Temple and Schur bounds for Fe₄ as a sulfide-bridged chain

All 4 sites are Fe²⁺ (s = 2). H = Σ J Sᵢ·Sⱼ over 3 bonds (model values, cm⁻¹):
J = 170 on 2–3
J = 150 on 1–2
J = 130 on 3–4
Bound E(S), the lowest energy of total spin S, and find the ground state's spin.

Bounds are rounded outwards (lower ones down, upper ones up), and the squared elements w and the terms of Schur's sum are rounded up. Errors and differences come from the printed numbers.

With S(…) summing spins, H is H₀ = 150 S(1,3)·S₂ plus V = 20 S₂·S₃ + 130 S₃·S₄. If S(1,3) and S(1,2,3) have spins a and b, H₀ has Kambe's levels ε = −75 a(a+1) + 75 b(b+1) − 450. Piece by piece,
  20 S₃·S(2,4) ≥ −20×2×(4 + 1) = −200
  110 S₃·S₄ ≥ −110×2×(2 + 1) = −660
Pairs in several pieces get their full J: 110 + 20 = 130 on 3–4. So V ≥ −200 − 660 = −860.

By Weyl, a sector's nth level is at least its nth ε − 860; ρ is this bound for n = 2. Its first Kambe state has ⟨H⟩ = η ≥ E, where each bond of V adds J × projection factors × the dot product of the groups it joins. V's squared elements w to other states follow from 6j symbols, and only nonzero ones are listed. Temple gives E ≥ η − Σw/(ρ − η) if η < ρ. The Schur complement gives E ≥ L if L < ρ and Σ w/(ε − 860 − L) ≤ η − L.

S = 0, 5 multiplets: (a, b) = (4, 2) at ε = −1500, (3, 2) at −900, (2, 2) at −450, (1, 2) at −150, …
  η = −1500 + 20×(1/2)×(−10) + 130×(5/6)×(−6) = −2250, and ρ = −1760.
  To (3, 2) at −900: w = (20 − 130)²×9/7 < 15558
  Temple: E ≥ −2250 − 15558/490 ≥ −2281.8.
  Schur: L = −2280 works, as 15558/520 ≤ 29.92 ≤ 30.

S = 1, 12 multiplets: (a, b) = (4, 2) at ε = −1500, (3, 1) at −1200, (4, 3) at −1050, (3, 2) at −900, …
  η = −1500 + 20×(1/2)×(−10) + 130×(5/6)×(−5) = −6425/3, between −2141.67 and −2141.66, and ρ = −2060.
  To (3, 1) at −1200: w = 130²×81/70 < 19556
  To (4, 3) at −1050: w = 130²×5/9 < 9389
  To (3, 2) at −900: w = (6×20 − 5×130)²×1/28 < 10033
  To (3, 3) at −450: w = 130²×1/105 < 161
  Temple: E ≥ −2141.67 − 39139/81.66 ≥ −2621.0, worse than Weyl's −2360.
  Schur: L = −2277 works, as 19556/217 + 9389/367 + 10033/517 + 161/967 ≤ 90.12 + 25.59 + 19.41 + 0.17 = 135.29 ≤ 135.33.

S = 2, 16 multiplets: (a, b) = (4, 2) at ε = −1500, (3, 1) at −1200, (4, 3) at −1050, (2, 0) at −900, …
  η = −1500 + 20×(1/2)×(−10) + 130×(5/6)×(−3) = −1925, and ρ = −2060.
  To (3, 1) at −1200: w = 130²×27/10 = 45630
  To (4, 3) at −1050: w = 130²×10/7 < 24143
  To (3, 2) at −900: w = (2×20 − 130)²×9/28 < 2604
  To (3, 3) at −450: w = 130²×6/245 < 413.9
  Temple fails, as η ≥ ρ.
  Schur: L = −2246.8 works, as 45630/186.8 + 24143/336.8 + 2604/486.8 + 413.9/936.8 ≤ 244.28 + 71.69 + 5.35 + 0.45 = 321.77 ≤ 321.8.

S = 3, 17 multiplets: (a, b) = (4, 2) at ε = −1500, (3, 1) at −1200, (4, 3) at −1050, (3, 2) at −900, …
  η = −1500 + 20×(1/2)×(−10) + 0 = −1600, and ρ = −2060.
  To (3, 1) at −1200: w = 130²×108/35 < 52149
  To (4, 3) at −1050: w = 130²×15/7 < 36215
  To (3, 2) at −900: w = 20²×9/7 < 514.3
  To (3, 3) at −450: w = 130²×9/245 < 620.9
  Temple fails, as η ≥ ρ.
  Schur: L = −2178.2 works, as 52149/118.2 + 36215/268.2 + 514.3/418.2 + 620.9/868.2 ≤ 441.2 + 135.03 + 1.23 + 0.72 = 578.18 ≤ 578.2.

Diagonalization certifies −2267.571 ≤ E(0) ≤ −2267.570. Errors from that upper end, relative to η − E ≈ −2250 + 2267.57 = 17.57, with Schur and Ritz keeping the lowest Kambe states exactly:
  Weyl: ≥ −2360 (526%)
  Temple: ≥ −2281.8 (81%)
  1 state: ≥ −2280 (71%), ≤ −2250 (100%)
  2 states: ≥ −2267.97 (2.3%), ≤ −2266.96 (3.5%)
  3 states: ≥ −2267.582 (0.068%), ≤ −2267.553 (0.097%)
Second-order perturbation theory, −2250 − 15558/600 ≈ −2275.9, is too low by 47% of η − E.

For other spins Weyl gives E(4) ≥ −2360 from (4, 2), E(5) ≥ −1910 from (4, 3), E(6) ≥ −1310 from (4, 4), and no less for the rest. Schur improves that to E(4) ≥ −1956.9. That leaves S = 0 and 1 open. With every sector diagonalized, E(0) ≤ −2267.57 and any other spin has E ≥ −2203.68, so 0 is lowest, by at least 63.89 cm⁻¹.